A conformal image of the disc, of degree 7

The region is the image of |z| < 1 under f = z + z²/2 + z³/4 + 3z⁴/16 + z⁵/10 + z⁶/12 + z⁷/28. Bound the lowest eigenvalue λ of the continuum −∇² with a hard wall.

Bounds are rounded outwards (lower ones down, upper ones up). Gaps and percentages come from the printed bounds.

Here f′ = 1 + z + 3z²/4 + 3z³/4 + z⁴/2 + z⁵/2 + z⁶/4. As (1 − z)f′ = 1 − z²/4 − z⁴/4 − z⁶/4 − z⁷/4 has a positive real part, f is close-to-convex and so one-to-one (Kaplan). Pulled back to the disc, with z = r exp(iθ), the problem is −∇²ψ = λ|f′|²ψ. The area is π(1 + 1/2 + 3/16 + 9/64 + 1/20 + 1/24 + 1/112) ≤ 1.92873π, so with j = 2.4048255…, Faber–Krahn gives λ ≥ j²/1.92873 ≥ 2.998. The trial state 1 − r² gives λ ≤ 1/(1/6 + 1/24 + 3/320 + 3/640 + 1/840 + 1/1344 + 1/8064) ≤ 4.456. The torsion function solves −∇²w₁ = |f′|² term by term:

source | term of w₁ | ∫source×w₁/π
1 | (1 − r²)/4 | 0.18927
r² | (1 − r⁴)/16 | 0.06658
9r⁴/16 | (1 − r⁶)/64 | 0.01936
9r⁶/16 | 9(1 − r⁸)/1024 | 0.01189
r⁸/4 | (1 − r¹⁰)/400 | 0.00358
r¹⁰/4 | (1 − r¹²)/576 | 0.00259
r¹²/16 | (1 − r¹⁴)/3136 | 0.00049
2r × cos θ | (r − r³)/4 × cos θ | 467/6720
3r³/2 × cos θ | (r − r⁵)/16 × cos θ | 0.02704
9r⁵/8 × cos θ | 3(r − r⁷)/128 × cos θ | 0.01248
3r⁷/4 × cos θ | 3(r − r⁹)/320 × cos θ | 0.00565
r⁹/2 × cos θ | (r − r¹¹)/240 × cos θ | 0.00273
r¹¹/4 × cos θ | (r − r¹³)/672 × cos θ | 0.00104
3r²/2 × cos 2θ | (r² − r⁴)/8 × cos 2θ | 0.01546
3r⁴/2 × cos 2θ | 3(r² − r⁶)/64 × cos 2θ | 0.00954
3r⁶/4 × cos 2θ | (r² − r⁸)/80 × cos 2θ | 0.00325
3r⁸/4 × cos 2θ | (r² − r¹⁰)/128 × cos 2θ | 0.00235
r¹⁰/4 × cos 2θ | (r² − r¹²)/560 × cos 2θ | 0.00060
3r³/2 × cos 3θ | 3(r³ − r⁵)/32 × cos 3θ | 0.00623
r⁵ × cos 3θ | (r³ − r⁷)/40 × cos 3θ | 0.00282
3r⁷/4 × cos 3θ | (r³ − r⁹)/96 × cos 3θ | 0.00153
3r⁹/8 × cos 3θ | 3(r³ − r¹¹)/896 × cos 3θ | 0.00058
r⁴ × cos 4θ | (r⁴ − r⁶)/20 × cos 4θ | 0.00160
r⁶ × cos 4θ | (r⁴ − r⁸)/48 × cos 4θ | 0.00115
3r⁸/8 × cos 4θ | (r⁴ − r¹⁰)/224 × cos 4θ | 0.00033
r⁵ × cos 5θ | (r⁵ − r⁷)/24 × cos 5θ | 0.00068
r⁷/2 × cos 5θ | (r⁵ − r⁹)/112 × cos 5θ | 0.00026
r⁶/2 × cos 6θ | (r⁶ − r⁸)/56 × cos 6θ | 0.00008

The last column adds up to m₁ ≤ 0.45866. The disc with the same torsional rigidity πm₁ has a lower level (Kohler-Jobin), so λ ≥ j²/√(8m₁) ≥ 3.0190. Iterate −∇²wₙ₊₁ = |f′|²wₙ exactly, with mₙ = ∫|f′|²wₙ/π and m₀ = area/π. Then wₙ has the energy m₂ₙ₋₁/m₂ₙ, an upper bound, and the variance m₂ₙ₋₂/m₂ₙ − (m₂ₙ₋₁/m₂ₙ)². From below, Payne–Rayner's (∫ψ)² ≥ (4π/λ)∫ψ² gives λ²ⁿ⁺¹ ≥ 4/m₂ₙ, and Temple can use λ₂ ≥ 5.99, twice Faber–Krahn's bound (Krahn–Szegő).

n | m₂ₙ₋₁ | m₂ₙ | variance | Payne–Rayner | Temple | upper | Temple's gap/upper | time so far
1 | 0.4586506 | 0.1458961 | 3.337 | 3.0153 | 1.971 | 3.144 | 37% | 5 ms
2 | 0.04788595 | 0.01579712 | 0.047 | 3.0247 | 3.015 | 3.0314 | 0.54% | 30 ms
3 | 0.005216108 | 0.001722624 | 0.0016 | 3.0257 | 3.02746 | 3.02801 | 0.018% | 0.1 s

The best mixtures of the first two, three and four iterates put λ in [3.0209, 3.0285], [3.027859, 3.027880] and [3.027878, 3.027879]. Against the last upper bound, Faber–Krahn is 0.99% too low, and Kohler-Jobin 0.29%.